Barta and Temple with polynomials for a quadratic-plus-quartic potential in a disc

(a) A particle in the unit disc, with ψ = 0 on the boundary, has H = −∇² + V with V = 30r² + 2r⁴ (ħ²/2m = 1). E₀ is its lowest energy. Enclose E₀.
(b) As in (a), with V = 30r² + 4r⁴.
(c) As in (a), with V = 30r² + 12r⁴.

Bounds are rounded outwards (lower ones down, upper ones up), the second level without V is rounded down, and energy variances are rounded up. Gaps and percentages come from the rounded numbers as printed.

(a) The ground state has no node, so work among radial states. Here ∇²ψ = ψ″ + ψ′/r, with weight r.

If ψ > 0 inside, Barta's inequality gives E₀ ≥ inf U, where U = Hψ/ψ.

For ψ = (1 − r²)(1 − 8r²/5 + 7r⁴/5) = 1 − 13r²/5 + 3r⁴ − 7r⁶/5, Hψ = 52/5 − 18r² − 128r⁴/5 + 424r⁶/5 − 36r⁸ − 14r¹⁰/5, and
  (1 − r)(1 + r)(5 − 8r² + 7r⁴)(U − 10) = 2 + 40r² − 278r⁴ + 494r⁶ − 180r⁸ − 14r¹⁰ = (r² − 3/8)²[r²(1 − r²)(409/2 + 14r²) + 4755r²/32 + 871/64] + 353/4096 + 1133r²/2048 ≥ 0
so E₀ ≥ 10.

Without V the second level of this sector is j² > 30, with j the second zero of the Bessel function of order 0. As
  V = 30r² + 2r⁴ ≥ 0
H's second level is E₁ ≥ 30 = ρ. If E₁ ≥ ρ, then (H − E₀)(H − ρ) ≥ 0, so a state of mean energy η < ρ and variance σ² gives Temple's bounds η − σ²/(ρ − η) ≤ E₀ ≤ η.

For ψ = 1 − 7r²/3 + 2r⁴ − 2r⁶/3, (H − 12)ψ = −8/3 + 26r² − 68r⁴ + 190r⁶/3 − 16r⁸ − 4r¹⁰/3. Averaging over the normalized measure, ⟨rⁿ⟩ = 2/(n + 2). Then
  ‖ψ‖² = ⟨1 − 14r²/3 + 85r⁴/9 − 32r⁶/3 + 64r⁸/9 − 8r¹⁰/3 + 4r¹²/9⟩ = 1 − 7/3 + 85/27 − 8/3 + 64/45 − 4/9 + 4/63 = 179/945
  (ψ, (H − 12)ψ) = ⟨−8/3 + 290r²/9 − 134r⁴ + 2482r⁶/9 − 2854r⁸/9 + 208r¹⁰ − 640r¹²/9 + 8r¹⁴ + 8r¹⁶/9⟩ = −8/3 + 145/9 − 134/3 + 1241/18 − 2854/45 + 104/3 − 640/63 + 1 + 8/81 = −529/5670
  ‖(H − 12)ψ‖² = ⟨64/9 − 416r²/3 + 3116r⁴/3 − 34864r⁶/9 + 24008r⁸/3 − 84944r¹⁰/9 + 55060r¹²/9 − 5536r¹⁴/3 + 784r¹⁶/9 + 128r¹⁸/3 + 16r²⁰/9⟩ = 64/9 − 208/3 + 3116/9 − 8716/9 + 24008/15 − 42472/27 + 55060/63 − 692/3 + 784/81 + 64/15 + 16/99 = 14368/31185
so η = 12 + (−529/5670)/(179/945) = 12359/1074 and σ² = (14368/31185)/(179/945) − (529/1074)² < 2.19. Thus E₀ ≥ 12359/1074 − 2.19/(30 − 12359/1074) > 11.389.

So 11.389 ≤ E₀ ≤ 11.508, a gap of 1.8% of the kinetic energy (6.64). Numerically (uncertified) E₀ ≈ 11.4570. On the same scale the lower bounds 10.000 and 11.389 miss it by 22% and 1.0%, and the upper by 0.77%.

(b) For ψ = (1 − r²)(1 − 8r²/5 + 6r⁴/5) = 1 − 13r²/5 + 14r⁴/5 − 6r⁶/5, Hψ = 52/5 − 74r²/5 − 154r⁴/5 + 368r⁶/5 − 124r⁸/5 − 24r¹⁰/5, and
  (1 − r)(1 + r)(5 − 8r² + 6r⁴)(U − 31/3) = 1/3 + 181r²/3 − 896r⁴/3 + 430r⁶ − 124r⁸ − 24r¹⁰ = r²(r² − 1/2)²[(1 − r²)(172 + 24r²) + 23/54] + (6241/54)r²(r² − 61/158)² + 1/3 ≥ 0
so E₀ ≥ 31/3 > 10.333.

As
  V = 30r² + 4r⁴ ≥ 0
H's second level is E₁ ≥ 30 = ρ.

For ψ = 1 − 5r²/2 + 9r⁴/4 − 3r⁶/4, (H − 12)ψ = −2 + 24r² − 71r⁴ + 133r⁶/2 − 27r⁸/2 − 3r¹⁰. Averaging over the normalized measure, ⟨rⁿ⟩ = 2/(n + 2). Then
  ‖ψ‖² = ⟨1 − 5r² + 43r⁴/4 − 51r⁶/4 + 141r⁸/16 − 27r¹⁰/8 + 9r¹²/16⟩ = 1 − 5/2 + 43/12 − 51/16 + 141/80 − 9/16 + 9/112 = 37/210
  (ψ, (H − 12)ψ) = ⟨−2 + 29r² − 271r⁴/2 + 599r⁶/2 − 715r⁸/2 + 1869r¹⁰/8 − 291r¹²/4 + 27r¹⁴/8 + 9r¹⁶/4⟩ = −2 + 29/2 − 271/6 + 599/8 − 143/2 + 623/16 − 291/28 + 27/64 + 1/4 = −101/1344
  ‖(H − 12)ψ‖² = ⟨4 − 96r² + 860r⁴ − 3674r⁶ + 8287r⁸ − 10079r¹⁰ + 24781r¹²/4 − 2739r¹⁴/2 − 867r¹⁶/4 + 81r¹⁸ + 9r²⁰⟩ = 4 − 48 + 860/3 − 1837/2 + 8287/5 − 10079/6 + 24781/28 − 2739/16 − 289/12 + 81/10 + 9/11 = 513/1232
so η = 12 + (−101/1344)/(37/210) = 13703/1184 and σ² = (513/1232)/(37/210) − (505/1184)² < 2.19. Thus E₀ ≥ 13703/1184 − 2.19/(30 − 13703/1184) > 11.454.

So 11.454 ≤ E₀ ≤ 11.574, a gap of 1.8% of the kinetic energy (6.68). Numerically (uncertified) E₀ ≈ 11.5481. On the same scale the lower bounds 10.333 and 11.454 miss it by 18% and 1.4%, and the upper by 0.39%.

(c) For ψ = (1 − r²)(1 − 5r²/3 + 4r⁴/3) = 1 − 8r²/3 + 3r⁴ − 4r⁶/3, Hψ = 32/3 − 18r² − 20r⁴ + 58r⁶ − 4r⁸ − 16r¹⁰, and
  (1 − r)(1 + r)(3 − 5r² + 4r⁴)(U − 32/3) = 94r²/3 − 156r⁴ + 650r⁶/3 − 12r⁸ − 48r¹⁰ = r²(r² − 1/3)²[(1 − r²)(92 + 48r²) + 2231/48] + (867/16)r²(r² − 83/153)² ≥ 0
so E₀ ≥ 32/3 > 10.666.

As
  V = 30r² + 12r⁴ ≥ 0
H's second level is E₁ ≥ 30 = ρ.

For ψ = 1 − 5r²/2 + 9r⁴/4 − 3r⁶/4, (H − 12)ψ = −2 + 24r² − 63r⁴ + 93r⁶/2 + 9r⁸/2 − 9r¹⁰. Averaging over the normalized measure, ⟨rⁿ⟩ = 2/(n + 2). Then
  ‖ψ‖² = ⟨1 − 5r² + 43r⁴/4 − 51r⁶/4 + 141r⁸/16 − 27r¹⁰/8 + 9r¹²/16⟩ = 1 − 5/2 + 43/12 − 51/16 + 141/80 − 9/16 + 9/112 = 37/210
  (ψ, (H − 12)ψ) = ⟨−2 + 29r² − 255r⁴/2 + 519r⁶/2 − 543r⁸/2 + 1053r¹⁰/8 − 9r¹²/4 − 189r¹⁴/8 + 27r¹⁶/4⟩ = −2 + 29/2 − 85/2 + 519/8 − 543/10 + 351/16 − 9/28 − 189/64 + 3/4 = −27/2240
  ‖(H − 12)ψ‖² = ⟨4 − 96r² + 828r⁴ − 3210r⁶ + 6183r⁸ − 5607r¹⁰ + 4653r¹²/4 + 3105r¹⁴/2 − 3267r¹⁶/4 − 81r¹⁸ + 81r²⁰⟩ = 4 − 48 + 276 − 1605/2 + 6183/5 − 1869/2 + 4653/28 + 3105/16 − 363/4 − 81/10 + 81/11 = 437/1232
so η = 12 + (−27/2240)/(37/210) = 14127/1184 and σ² = (437/1232)/(37/210) − (81/1184)² < 2.01. Thus E₀ ≥ 14127/1184 − 2.01/(30 − 14127/1184) > 11.820.

So 11.820 ≤ E₀ ≤ 11.932, a gap of 1.6% of the kinetic energy (6.87). Numerically (uncertified) E₀ ≈ 11.8975. On the same scale the lower bounds 10.666 and 11.820 miss it by 18% and 1.1%, and the upper by 0.50%.